Anisotropic two-photon Rabi model with a Stark term and a Kerr term: lowest level of a sector

A doublet (σz = ±1, σ₊ = σ₋† = |↑⟩⟨↓|) couples to an untruncated oscillator a. In units of a's quantum,
H = a†a + 0.1σz − 0.5σz a†a + 0.1a†²a² + 0.3(a²σ₊ + a†²σ₋) + 0.25(a†²σ₊ + a²σ₋).
Enclose the lowest energy E among the states that H connects to |1,↑⟩ (one quantum).

Bounds are rounded outwards (lower ones down, upper ones up). Gaps, misses and percentage errors come from the printed numbers.

a²σ₋ annihilates |1,↑⟩, and a†²σ₋ and a†²σ₊ alternately generate |1,↑⟩, |3,↓⟩, |5,↑⟩, |7,↓⟩, |9,↑⟩, …. In this chain d(n) = ⟨n|H|n⟩ and β(n) = ⟨n−1|H|n⟩², counting sites from 0.
|4j+1,↑⟩: d(2j) = (4j+1) + 0.1 − 0.5(4j+1) + 0.1(4j+1)(4j) = 1.6j² + 2.4j + 0.6, β(2j) = 0.0625(4j+1)(4j).
|4j+3,↓⟩: d(2j+1) = (4j+3) − 0.1 + 0.5(4j+3) + 0.1(4j+3)(4j+2) = 1.6j² + 8j + 5, β(2j+1) = 0.09(4j+3)(4j+2).
Thus d = 0.6, 5, 4.6, 14.6, 11.8, 27.4, 22.2, 43.4, … and β = 0, 0.54, 1.25, 3.78, 4.5, 9.9, 9.75, 18.9, ….

For any weight q > 0, a link can lower the energy by at most qψ(n)² + (β/q)ψ(n−1)², by a completed square. So H ≥ diag R, with R(n) = d(n) − q(n) − β(n+1)/q(n+1) and q(0) = 0. The weights q(2j) = 0.5(4j+1) and q(2j+1) = 1.25(4j+3) give, for n ≥ 1,
R(2j) = 1.6j² + 2.4j + 0.6 − 0.5(4j+1) − 0.072(4j+2) = 1.6j² + 0.112j − 0.044,
R(2j+1) = 1.6j² + 8j + 5 − 1.25(4j+3) − 0.125(4j+4) = 1.6j² + 2.5j + 0.75.
So R = 0.456, 0.75, 1.668, 4.85, 6.58, … and E ≥ R(0) = 0.456.

Now keep sites 0 to 3 exact. For the tail, q(2j) = 0.625(4j+1) and q(2j+1) = 1.6(4j+3) give, for n ≥ 1,
R(2j) = 1.6j² + 2.4j + 0.6 − 0.625(4j+1) − 0.05625(4j+2) = 1.6j² − 0.325j − 0.1375,
R(2j+1) = 1.6j² + 8j + 5 − 1.6(4j+3) − 0.1(4j+4) = 1.6j² + 1.2j − 0.2.
Beyond site 3, R(n) ≥ R(4) = 5.6125 ≥ x = 0.4714, so there the pivots of H − x, eliminated inwards by p(n) = d(n) − x − β(n+1)/p(n+1), are at least q(n). From q(4) = 5.625, rounding down:
p(3): 14.1286 − 4.5/5.625 → 13.3286
p(2): 4.1286 − 3.78/13.3286 → 3.8449
p(1): 4.5286 − 1.25/3.8449 → 4.2034
p(0): 0.1286 − 0.54/4.2034 → 0.0001
All are positive, so E ≥ 0.4714. The state ψ = (200, −35, 10, −1) has Σψ² = 41326 and Σdψ² = 24000 + 6125 + 460 + 14.6 = 30599.6, and the links subtract 2(7000√0.54 + 350√1.25 + 10√3.78) ≥ 11109.3, so ⟨H⟩ ≤ (30599.6 − 11109.3)/41326 ≤ 0.4717.

The coupling lowers the level by S = d(0) − E ≈ 0.128. Each row is a separate certificate, whose pivots keep more digits than the worked ones.
last site kept | lower (pivots) | upper (chain cut there) | gap/S | time
1 | 0.469 | 0.481 | 0.094 | 5 ms
2 | 0.47139 | 0.47219 | 0.0063 | 3 ms
3 | 0.471531 | 0.471572 | 3.2e-4 | 3 ms
4 | 0.4715510 | 0.4715521 | 8.6e-6 | 4 ms
5 | 0.471551399 | 0.471551433 | 2.7e-7 | 3 ms

The bound 0.456 misses by 12% of S, of which 77% is ⟨R⟩ − R(0) and 23% the dropped squares. Uncertified, ⟨a†a⟩ ≈ 1.07 and ⟨σz⟩ ≈ 0.941.

Second-order perturbation theory about site 0 gives 0.6 − 0.54/4.4 ≈ 0.47727, which is too high by 4.5% of S. Fourth order adds (0.54/4.4²)(0.54/4.4 − 1.25/4) ≈ −0.00529, and the sum, 0.47198, is too high by 0.33% of S. Without the even links (rotating-wave approximation) the lowest level is in the pair |1,↑⟩, |3,↓⟩, at 2.8 − √(2.2² + 0.54) ≈ 0.4805, which is too high by 7.0% of S.

With the couplings scaled by λ, new round weights, and the miss and S taken from each row's upper bound:
λ | bound from the least R | E | its miss/S
0.25 | 0.59100 | [0.59230, 0.59231] | 17%
0.5 | 0.56400 | [0.56898, 0.56899] | 16%
1.5 | 0.2760 | [0.2917, 0.2918] | 5.1%
2 | −0.120 | [−0.009, −0.008] | 18%
3 | −2.42 | [−1.32, −1.31] | 58%